An electron and a repulsive charge in a hard sphere with a field gradient and a magnetic field

In atomic units and without spin, H = ½(p + A)² + 1/r + 0.9(2z² − x² − y²), with A = (−y, x, 0), in the continuum ball r < 2, with ψ = 0 at its wall. Enclose E, the lowest level with L_z = 0 and odd parity in z. Levels are counted within that sector.

Bounds are rounded outwards (lower ones and floors down, upper ones up). Gaps come from the printed numbers.

Split off U = 0.9(2z² − x² − y²) + 0.5(x² + y²), which is at least −3.6 in the ball. The rest, including L_z, separates, and local energies bound its first levels:
level | orbital | at least | with U = −3.6
1 | 2p | 3.430 | −0.170
2 | 4f | 6.858 | 3.258
3 | 3p | 8.619 | 5.019
4 | 6h | 11.634 | 8.034
5 | 5f | 14.490 | 10.890

Try f = r(2 − r)Y(1, 0), where Y(ℓ, m) are normalized spherical harmonics with Condon–Shortley signs.
  (2z² − x² − y²)Y(1, 0) = r²[(4/5)Y(1, 0) + (6√21/35)Y(3, 0)], and ⟨r²⟩ = 5/3.
  (x² + y²)Y(1, 0) = r²[(2/5)Y(1, 0) − (2√21/35)Y(3, 0)], and ⟨r²⟩ = 5/3.
With ⟨½p²⟩ = 21/8 and ⟨1/r⟩ = 7/8, E ≤ 2.625 + 0.875 + 1.2 + 1/3 ≤ 5.034, and the variance is 4.165. Temple's bound E ≥ ⟨H⟩ − variance/(ρ − ⟨H⟩) needs a floor ρ under level 2 but above ⟨H⟩, and 3.258 is too low.

To raise it, replace U by sU − 3.6(1 − s), so that every level rises with s. A floor ρ for one level then stays valid at larger s. There, each negative root of (H − ρ)v = μ(H − ρ)²v in a basis gives a floor ρ + 1/μ for one of the levels below (Lehmann). With 56 polynomials, and each s chosen beforehand from their Ritz values:
s | floor used | new floors, from level 1 | seconds, given the matrices
0.5 | 10.890 for level 5 | 2.270, 5.701, 7.502, 10.593 | 0.006
1 | 10.593 for level 4 | 4.564, 7.995, 10.058 | 0.004
With ρ = 7.995 as the floor for level 2, the single function f gives E ≥ 5.0333 − 4.165/2.962 ≥ 3.6. Four orthogonal functions, each normalized, do better:
function | row of H | row of H² | coefficient
r(2 − r)Y(1, 0) | 5.0333, 1.0999, 1.0613, 0 | 29.499, 25.225, 16.432, 5.478 | 20
r(2 − r)(r − 5/4)Y(1, 0) | 1.0999, 10.7553, 0.8221, 0.7898 | 25.225, 154.970, 21.326, 30.586 | −4
r³(2 − r)Y(3, 0) | 1.0613, 0.8221, 9.2343, 3.2293 | 16.432, 21.326, 115.070, 156.114 | −3
r³(2 − r)(r − 3/2)Y(3, 0) | 0, 0.7898, 3.2293, 19.0531 | 5.478, 30.586, 156.114, 631.129 | 1
That mixture has ⟨H⟩ ≈ 1978.2628/426 ≈ 4.6438, ⟨H²⟩ ≈ 9487.611/426 ≈ 22.271 and variance 0.706, so 4.43 ≤ E ≤ 4.65.

Lehmann's lower bound is Temple's for the best mixture. Here it and Ritz's upper bound use polynomials in r, x, y and z that vanish at the wall, and Δ ≈ 3.43 is the distance to level 2.
degree | functions | Lehmann from 7.995 | Ritz | gap/Δ | seconds, given the matrices
2 | 1 | 3.6 | 5.1 | 0.44 | 0.006
3 | 2 | 4.42 | 4.83 | 0.12 | 0.006
4 | 4 | 4.48 | 4.63 | 0.044 | 0.005
5 | 6 | 4.561 | 4.574 | 0.0038 | 0.005
6 | 9 | 4.5620 | 4.5669 | 0.0014 | 0.004
8 | 16 | 4.563998 | 4.564062 | 1.9e-5 | 0.005
10 | 25 | 4.5640152 | 4.5640166 | 4.1e-7 | 0.005
The first floor, 3.258, is below E itself.

The best function has ⟨2z² − x² − y²⟩ ≈ 0.508 (f has 1.33) and ⟨x² + y²⟩ ≈ 0.819 (f has 0.667), and its largest weights are 0.9354 on Y(1, 0), 0.0634 on Y(3, 0), 0.0011 on Y(5, 0) and 8.8e-6 on Y(7, 0) (uncertified).

Scaling the applied fields:
factor | steps in s | level 2's floor before | after | lower | upper
0.1 | 1 | 6.498 | 6.954 | 3.54250 | 3.54251
0.3 | 1 | 5.778 | 7.155 | 3.76070 | 3.76071
0.7 | 2 | 4.338 | 7.605 | 4.20175 | 4.20176
1 | 2 | 3.258 | 7.995 | 4.56401 | 4.56402
1.3 | 3 | 2.178 | 8.440 | 4.97103 | 4.97105